Using the spin of an open shell in a 2-RDM bound: 6 electrons in 6 orbitals of Sc(CO)Cl

Sc(CO)Cl, linear at the metal. It lies along z. Bond lengths in Å: Sc–C 2.02; C–O 1.15. We keep 6 electrons in 6 localized ROHF/def2-SVP orbitals of the triplet, and freeze the other 46. Filled in the mean field: 1 = σ(Sc–C), 2 = πy(C–O). Half filled: 3 = sd(Sc), 4 = dyz(Sc) + py(C) − py(O). Empty: 5 = πy*(Sc–C), 6 = σ*(Sc–C).

H = Σ h_pq E_pq + ½ Σ (pq|rs)(E_pq E_rs − δ_qr E_ps), where E_pq = a_p†a_q + b_p†b_q, and a and b annihilate up and down electrons. Our bounds are for this finite model, defined by these rounded integrals, with h_pq = h_qp, (pq|rs) = (qp|rs) = (rs|pq) and all others zero. Repulsion integrals under 4 were replaced by their mean field. All energies are in millihartree.
h11 = −2679, h22 = −2466, h33 = −1421, h44 = −1958, h55 = −1703, h66 = −1266, h13 = 56, h16 = 210, h24 = −51, h25 = 90, h36 = 126, h45 = 229
(11|11) = 636, (11|22) = 359, (11|33) = 273, (11|44) = 416, (11|55) = 384, (11|66) = 326, (22|22) = 642, (22|33) = 172, (22|44) = 358, (22|55) = 295, (22|66) = 196, (33|33) = 343, (33|44) = 264, (33|55) = 341, (33|66) = 332, (44|44) = 360, (44|55) = 348, (44|66) = 284, (55|55) = 443, (55|66) = 376, (66|66) = 369
(12|12) = 16, (13|13) = 7, (14|14) = 58, (15|15) = 20, (16|16) = 44, (24|24) = 75, (25|25) = 42, (34|34) = 10, (35|35) = 6, (36|36) = 58, (45|45) = 93, (46|46) = 8, (56|56) = 12
(11|13) = −27, (11|16) = −94, (11|24) = 69, (11|25) = −60, (11|36) = −36, (11|45) = −63, (22|16) = −50, (22|24) = −104, (22|25) = 45, (22|36) = −7, (22|45) = −124, (33|13) = −18, (33|16) = 24, (33|24) = 27, (33|25) = −7, (33|36) = −75, (33|45) = 71, (44|13) = −12, (44|16) = −32, (44|24) = 17, (44|25) = −16, (44|36) = −38, (44|45) = −28, (55|13) = −26, (55|16) = −4, (55|24) = 28, (55|25) = −18, (55|36) = −93, (55|45) = 43, (66|13) = −27, (66|16) = 10, (66|24) = 33, (66|25) = −15, (66|36) = −92, (66|45) = 62
(12|14) = 28, (12|15) = −15, (12|34) = 4, (12|56) = 7, (13|24) = −4, (13|36) = 15, (13|45) = −7, (14|15) = −25, (14|26) = −5, (14|34) = 10, (14|56) = 15, (15|26) = 5, (15|46) = 8, (15|56) = −5, (16|24) = −12, (16|25) = 18, (16|36) = −19, (16|45) = 46, (24|25) = −52, (24|36) = −6, (24|45) = 14, (25|45) = 8, (35|56) = −4, (36|45) = −40

How cheaply can we narrow the window on the energy E of the lowest triplet, and how much comes from its spin alone? The variational 2-RDM (two-electron reduced density matrix) lower bound, or bootstrap, is a semidefinite program. Its unknowns are the one- and two-body moments (expectation values), and it minimizes ⟨H⟩ under conditions that the true state meets. The moments that it finds, the minimizer, need not be those of any state. They can be taken real, and averaged over spin rotations and the changes of orbitals' signs that leave H unchanged. For an open shell, averaging over rotations makes the program smaller but the bound weaker. We start with the sum rules ⟨N⟩ = 6, ⟨E_pq N⟩ = 6⟨E_pq⟩ and ⟨S²⟩ = 2, and with ⟨O†O⟩ ≥ 0 for every O that removes two electrons (the P condition), adds two (Q) or moves one (G). Our plan from the start is to take the state with Sz = S in place of the average over rotations. In the first step we compare that with some cheap conditions, and then we set a target for the gap. At each later step we try further conditions, going on to larger ones, up to a limit, if none gains much. We shortlist them by their results, and from that list keep the cheapest that meets the target, or else the cheapest that gains at least half as much as the best.

For orbital 1, say, α1 = a1†a1, β1 = b1†b1, α1′ = 1 − α1, n1 = E11, m1 = 2 − n1, q1 = n1 − 1, S1 is its spin, and z1 and s1 project on zero and single occupation. A configuration lists the number of electrons in each orbital. The upper bound comes from a trial state, here the lowest triplet eigenvector, at −8449.388. Its main configurations, with their weights rounded down, are 221100 98.1%, 220011 0.60%, 121011 0.32%, 201210 0.20%, 221010 0.17%, 201120 0.10%. Numbers are computed in floating point unless they are called proved. Proved bounds are rounded outwards. Unproved energies and gains can be off by 1 in their last digit, as we round them so that they add up. Working uses the printed numbers, an expectation value given without working uses the unrounded moments, and a 0 may be a small number rounded.

Step 1. P, Q and G give −8454.655, which leaves a gap of 5.267. We show a few of the moments, rounded, in units of 10⁻⁴. We mostly pick ones that differ a lot from the trial state's, or that a test below depends on.
moment | meaning | trial state | minimizer
s4 | orbital 4 singly occupied | 9854 | 9926
z1 | σ(Sc–C) empty | 16 | 42
z2 | πy(C–O) empty | 31 | 51
S2·S3 | spin correlation of πy(C–O) and sd(Sc) | 3 | 20
S3·S4 | spin correlation of sd(Sc) and orbital 4 | 2459 | 2474
S4·S5 | spin correlation of orbital 4 and πy*(Sc–C) | −4 | −42
E61E54 | electrons from σ(Sc–C) to σ*(Sc–C) and from orbital 4 to πy*(Sc–C) | −793 | −1011
Against the trial state, the minimizer changes the terms of H that move no electrons by +7.30. Among the others, it saves most on moving two electrons from σ(Sc–C) and orbital 4 to πy*(Sc–C) and σ*(Sc–C) (−2.26), then an electron from orbital 4 to πy*(Sc–C) (−1.53), then two electrons from πy(C–O) to orbital 4 and πy*(Sc–C) (−1.36).

In this step we search separately for inequalities that involve the total spin, and reserve up to two numbered tests for them, even if other kinds of test promise more. To find the other numbered tests, we scan thousands of simple inequalities at the minimizer, and pick a few that it breaks, favouring short ones with a large estimated gain. For contrast, we sometimes add one that it meets.

(1) Let T = S4 + S5, the spin of orbital 4 and πy*(Sc–C), and R = S − T. They must couple to spin 1, so T·S = ½(S² + T² − R²) is 0 if T² = 0, and otherwise has these ranges: T² = ¾, −½ to 1; T² = 2, −1 to 2. So 4 T² − 3 T·S ≥ 0.
⟨T²⟩ = ⟨¾ s4 + ¾ s5 + 2 S4·S5⟩ = ¾(9926) + ¾(120) + 2(−42) = 7450.5
⟨T·R⟩ = ⟨S1·S4 + S2·S4 + S3·S4 + S4·S6 + S1·S5 + S2·S5 + S3·S5 + S5·S6⟩ = 6 + 8 + 2474 + 1 + 16 + (−3) + 20 + (−9) = 2513
With T·S = T² + T·R, ⟨4 T² − 3 T·S⟩ = ⟨T² − 3 T·R⟩ = 7450.5 − 3(2513) = −88.5, which is impossible. The trial state gives 16. Mixing in 88.5/104.5 ≈ 85% of the trial state would repair it, so alone it can close at most that much of the gap.

(2) While πy(C–O) holds one electron, the other orbitals have spin ½ or 3/2, to make 1 in all. Then S2·S = ½(S² + S2² − (S − S2)²) is 1 or −½. So S2·S ≤ s2.
⟨S2·S⟩ = ⟨¾ s2 + S1·S2 + S2·S3 + S2·S4 + S2·S5 + S2·S6⟩ = ¾(17) + (−10) + 20 + 8 + (−3) + 9 ≈ 37
⟨s2 − S2·S⟩ = 17 − 37 = −20, which is impossible. The trial state gives 4.7.

(3) W = S1·S6 − S1·S5 vanishes unless σ(Sc–C) has an unpaired electron. If only orbital 6 has one too, W ≥ −¾, and if only 5 has, W ≥ −¼. If both have, W is 0 in the quartet and ±½√3 in the doublets. So, rounding down, W ≥ −⅞ s1.
⟨⅞ s1 + S1·S6 − S1·S5⟩ = ⅞(46) + (−44) − 16 = −19.75, which is impossible. The trial state gives 12.2.

Erdahl's T1 condition is ⟨O†O + OO†⟩ ≥ 0 for any sum O of products of three annihilators. The three-body terms cancel. T2 is like T1, but for products of a creator followed by two annihilators. T2′ extends T2 by letting each of its two squares add its own single annihilators, on any of the same orbitals, to O. Braces limit O to some orbitals. Three sets in braces give the orbitals for each of O's three factors. Doublet or quartet limits O to that spin. We can ask that a few orbitals have a positive reduced density matrix, with only the electron numbers and spins that the other orbitals can complete. Its higher moments are new unknowns, shared with any other condition on those orbitals.
A condition's cost is its number of Lagrange multipliers: one for an equation or inequality, and r(r + 1)/2 for each spin block with r rows, which makes 2034 for P, Q and G. Its least eigenvalue is that of its matrix at the current minimizer, in the moments' units, with a row for each distinct product of operators. Its gain is the rise in the bound when we add it and solve again. A density matrix has a row for each allowed state. Higher moments are chosen to make the least eigenvalue as large as possible, even where kept conditions share them.
Instead of averaging over rotations, we can take the member |ψ⟩ of the multiplet with Sz = S. Its up and down moments are then separate unknowns, the sum rules say that N↑ − 4, N↓ − 2 and S₊ = Σ a_p†b_p annihilate it, and each block has one change in Sz instead of one spin.
To search for good orbitals for a type of condition, we estimate the gains of many choices, solve with up to three of the most promising, and list the best. Other candidates may just take the orbitals of a numbered test. In all we solve with 18 conditions, and list 10.
condition | cost | least eigenvalue | gain
(1) alone | 1 | – | 0.147
(2) for every choice of orbitals | 6 | – | 0.109
(1) for every choice of orbitals | 15 | – | 0.149
T2′ on {2,3} | 81 | −19 | 0.071
density matrix of {1,5,6} | 103 | −1.1 | 0.296
(3) for every choice of orbitals | 120 | – | 0.219
T2 on {4,5}†{1,6}{3,6} | 126 | −35 | 0.514
T1 on {1}{1,3,6}{2,4,5} | 141 | −16 | 0.459
quartet T2 on {1,2,3,4,5}†{1,3,6}{2,3,6} | 465 | −17 | 0.604
P, Q and G for Sz = S | 5772 | – | 4.761
Taking Sz = S gains most in this table, but we put a low cap on the others' cost. Adding all of T1 instead would gain 2.652 at a cost of 2695. As planned, we take Sz = S from now on, and the gap falls to 0.506. We set a target of 0.07.

Step 2. The unit is now 10⁻⁵.
moment | meaning | trial state | minimizer
q4 | excess electrons in orbital 4 | −769 | −811
m2n6 | holes in πy(C–O) times electrons in σ*(Sc–C) | 95 | 255
α3 − β3 | spin density of sd(Sc) | 99258 | 99189
α5 − β5 | spin density of πy*(Sc–C) | 1373 | 1436
E61² | a pair from σ(Sc–C) to σ*(Sc–C) | −4797 | −5605

The negative eigenvalues of the whole T1 matrix, over spin orbitals, add up to −1453 in those units, with most weight on products of the orbitals 156 (6%), 124 (6%), 345 (6%) and 166 (5%).

(4) X = α1′ + β2′ − β4 − β5 takes integer values, so X(X − 1) ≥ 0.
⟨½X(X − 1)⟩ = ⟨β4 + β5 + α1′β2′ − α1′β4 − α1′β5 − β2′β4 − β2′β5 + β4β5⟩ = 370 + 196 + 71 − 114 − 54 − 327 − 179 + 9 = −28, which is impossible. The trial state gives 14.6. So alone it can close at most 28/42.6 ≈ 66% of the gap.

Spin-resolved P, Q and G count only the part of O|ψ⟩ whose spin equals its Sz = M ≥ 0. With O′ = [S₊, O] and O″ = [S₊, O′], its squared norm is ⟨O†O⟩ − ⟨O′†O′⟩/(2M + 2) + ⟨O″†O″⟩/(2(2M + 2)(2M + 3)).
We solve with 9 conditions, and list 7.
condition | cost | least eigenvalue | gain
(4) alone | 1 | – | 0.025
T1 on {1}{2}{2,4,5} | 62 | −53 | 0.096
T1 on {1,2,4} | 92 | −26 | 0.024
density matrix of {1,2,6} | 205 | – | 0.081
spin-resolved P | 906 | −18 | 0.006
spin-resolved Q | 906 | −15 | 0.010
spin-resolved G | 3960 | −48 | 0.103
We keep T1 on {1}{2}{2,4,5}, and the gap falls to 0.410.

Step 3.
moment | meaning | trial state | minimizer
m1m2 | holes in σ(Sc–C) times holes in πy(C–O) | 78 | 204
q3n5 | excess electrons in sd(Sc) times electrons in πy*(Sc–C) | −613 | −687
α3 − β3 | spin density of sd(Sc) | 99258 | 99189
α5 − β5 | spin density of πy*(Sc–C) | 1373 | 1425
E61² | a pair from σ(Sc–C) to σ*(Sc–C) | −4797 | −5445

The negative eigenvalues of T1 add up to −1222, led by 345 (6%), 156 (6%), 146 (6%) and 166 (6%). Those of T2 add up to −6483, led by 5†16 (3%), 4†16 (3%), 2†16 (3%) and 3†16 (3%).

(5) X = α3 + β3 + α5 − 1 takes integer values, so X(X − 1) ≥ 0.
⟨½X(X − 1)⟩ = ⟨1 − α3 − β3 − α5 + α3β3 + α3α5 + β3α5⟩ = 100000 − 99270 − 81 − 1622 + 8 + 920 + 25 = −20, which is impossible. The trial state gives 28.6.

We solve with 13 conditions, and list 10.
condition | cost | least eigenvalue | gain
density matrix of {3,5} | 26 | – | 0.007
density matrix of {1,2} | 26 | – | 0.000
(5) for every choice of orbitals | 30 | – | 0.007
T1 on {3,5,6} | 92 | −26 | 0.014
T2 on {1,2}†{6}{1,2} | 176 | −2.5 | 0.000
T1 on {3}{4,5}{1,3,6} | 230 | −56 | 0.069
density matrices of {1,2,6}, {1,3,6} and {1,5,6} | 615 | – | 0.117
spin-resolved Q | 906 | −7.5 | 0.006
spin-resolved P | 906 | −14 | 0.002
spin-resolved G | 3960 | −60 | 0.068
We keep T1 on {3}{4,5}{1,3,6}, and the gap falls to 0.341.

Step 4. The unit is now 10⁻⁴.
moment | meaning | trial state | minimizer
m1m2 | holes in σ(Sc–C) times holes in πy(C–O) | 8 | 22
m2n6 | holes in πy(C–O) times electrons in σ*(Sc–C) | 9 | 21
α3 − β3 | spin density of sd(Sc) | 9926 | 9919
α6 − β6 | spin density of σ*(Sc–C) | 71 | 74
E61² | a pair from σ(Sc–C) to σ*(Sc–C) | −480 | −534
Against the trial state, the minimizer changes the terms of H that move no electrons by +0.74. Among the others, it saves most on moving a pair from σ(Sc–C) to σ*(Sc–C) (−0.24), then an electron from orbital 4 to πy*(Sc–C) (−0.14), then an electron from sd(Sc) to σ*(Sc–C) (−0.13).

The negative eigenvalues of T1 add up to −109, led by 156 (8%), 145 (5%), 146 (5%) and 166 (5%). Those of T2 add up to −572, led by 2†16 (3%), 4†16 (3%), 5†16 (3%) and 1†24 (2%).

We solve with 26 conditions, and list 12. From a long list like this one we also drop some at random, but never the best of all.
condition | cost | least eigenvalue | gain
density matrix of {1,2,6} | 205 | – | 0.059
T1 on {2}{1,6}{2,4,5} | 230 | −2.0 | 0.022
density matrices of {1,2,6}, {1,3,6} and {1,5,6} | 615 | – | 0.091
density matrices of {1,2,6}, {1,3,6} and {2,4,5} | 615 | – | 0.082
T1 on {1,2,4,5} | 620 | −1.9 | 0.027
T2 on {1,2,4,5}†{6}{1,2,6} | 884 | −1.4 | 0.002
spin-resolved P | 906 | −0.14 | 0.001
spin-resolved Q | 906 | −0.68 | 0.007
T1 on {1,2,4,5,6} | 2660 | −4.7 | 0.139
spin-resolved G | 3960 | −2.8 | 0.036
T1 on {2,4,5,6}{2,4,5,6}{1,3,4,5,6} | 4964 | −7.0 | 0.202
T2′ on {1,2}†{1,2,6}{1,4,5,6} | 5034 | −2.1 | 0.011
We keep T1 on {1,2,4,5,6}, and the gap falls to 0.202.

Step 5. The unit is now 10⁻⁵.
moment | meaning | trial state | minimizer
z1 | σ(Sc–C) empty | 162 | 174
m1q3 | holes in σ(Sc–C) times excess electrons in sd(Sc) | −18 | −82
α3 − β3 | spin density of sd(Sc) | 99258 | 99208
α4 − β4 | spin density of orbital 4 | 98483 | 98449
E61² | a pair from σ(Sc–C) to σ*(Sc–C) | −4797 | −5146

The negative eigenvalues of T1 add up to −464, led by 156 (10%), 345 (7%), 256 (6%) and 346 (5%).

(6) X = β1′ + α3 + α6 − α1′ − 1 takes integer values, so X(X − 1) ≥ 0.
⟨½X(X − 1)⟩ = ⟨1 + 2 α1′ − β1′ − α3 − α6 − α1′β1′ − α1′α3 + β1′α3 − α1′α6 + β1′α6 + α3α6⟩ = 100000 + 2(382) − 462 − 99276 − 1021 − 174 − 357 + 332 − 310 + 184 + 299 = −21, which is impossible. The trial state gives 14.4.

We solve with 10 conditions, and list 9.
condition | cost | least eigenvalue | gain
(6) for every choice of orbitals | 60 | – | 0.006
density matrix of {1,3,6} | 205 | – | 0.023
density matrices of {1,2,3}, {1,2,4}, {1,3,6} and {2,4,5} | 820 | – | 0.023
spin-resolved P | 906 | −2.1 | 0.000
spin-resolved Q | 906 | −12 | 0.005
T1 on {1,3,4,5,6} | 2660 | −29 | 0.043
spin-resolved G | 3960 | −7.4 | 0.017
T1 on {3,5,6}{3,4,5,6}{1,2,4,5,6} | 4694 | −28 | 0.067
T1 on {2,4,5,6}{2,4,5,6}{1,3,4,5,6} | 4964 | −27 | 0.079
We keep T1 on {1,3,4,5,6}, and the gap falls to 0.159.

Step 6.
moment | meaning | trial state | minimizer
m2n6 | holes in πy(C–O) times electrons in σ*(Sc–C) | 95 | 185
m2q3 | holes in πy(C–O) times excess electrons in sd(Sc) | −17 | −73
α3 − β3 | spin density of sd(Sc) | 99258 | 99215
α4 − β4 | spin density of orbital 4 | 98483 | 98454
E63 | an electron from sd(Sc) to σ*(Sc–C) | 834 | 827

The negative eigenvalues of T1 add up to −301, led by 256 (16%), 345 (10%), 136 (6%) and 145 (4%). Those of T2 add up to −2233, led by 2†26 (3%), 3†26 (3%), 4†26 (2%) and 1†16 (2%).

(7) The spin of σ*(Sc–C) can couple to πy(C–O) only while that holds one electron, and S2·S6 is −¾ in a singlet and ¼ in a triplet. So S2·S6 ≤ ¼ s2.
⟨¼ s2 − S2·S6⟩ = ¼(173) − 34 = 9.25, so it holds. The trial state gives 24.1.

We solve with 9 conditions, and list 7.
condition | cost | least eigenvalue | gain
density matrix of {1,3,6} | 205 | – | 0.003
density matrices of {1,2,3}, {1,2,4}, {1,3,6} and {2,5,6} | 820 | – | 0.004
T2 on {2}†{1,3,6}{2,4,5} | 846 | −41 | 0.009
spin-resolved P | 906 | −0.08 | 0.000
spin-resolved Q | 906 | −2.9 | 0.001
spin-resolved G | 3960 | −11 | 0.014
T1 on {2,4,5,6}{2,4,5,6}{1,3,4,5,6} | 4964 | −45 | 0.061
The last addition has cut the gain of the density matrix of {1,3,6} from 0.023 to 0.003. We keep T1 on {2,4,5,6}{2,4,5,6}{1,3,4,5,6}, and the gap falls to 0.098.

We stop here, at our limit of six steps.

The bound falls short of the target. All three spin-resolved conditions, in place of our additions, would leave 0.390. Leaving out each addition in turn would lose 0.000, 0.000, 0.005, 0.025 and 0.061. For comparison, P, Q and G for Sz = S would leave 0.053 with all of T1 at a cost of 8610, or 0.001 with all of T2′ at a cost of 109632.

For the conditions that we kept, the Lagrange multipliers write H as a constant plus terms with nonnegative expectation values (a sum-of-squares certificate, too long to print). Rounding them and the trial state, checking in exact arithmetic and rounding the result outwards proves −8449.487 ≤ E ≤ −8449.387.
Evaluating the certificate in the trial state shows where the remaining gap is, rounded so as to add up: 0.003 in P, 0.006 in Q, 0.055 in G, 0.006 in T1 on {1,2,4,5,6}, 0.011 in T1 on {1,3,4,5,6} and 0.017 in T1 on {2,4,5,6}{2,4,5,6}{1,3,4,5,6}. The other conditions have under 0.001 each.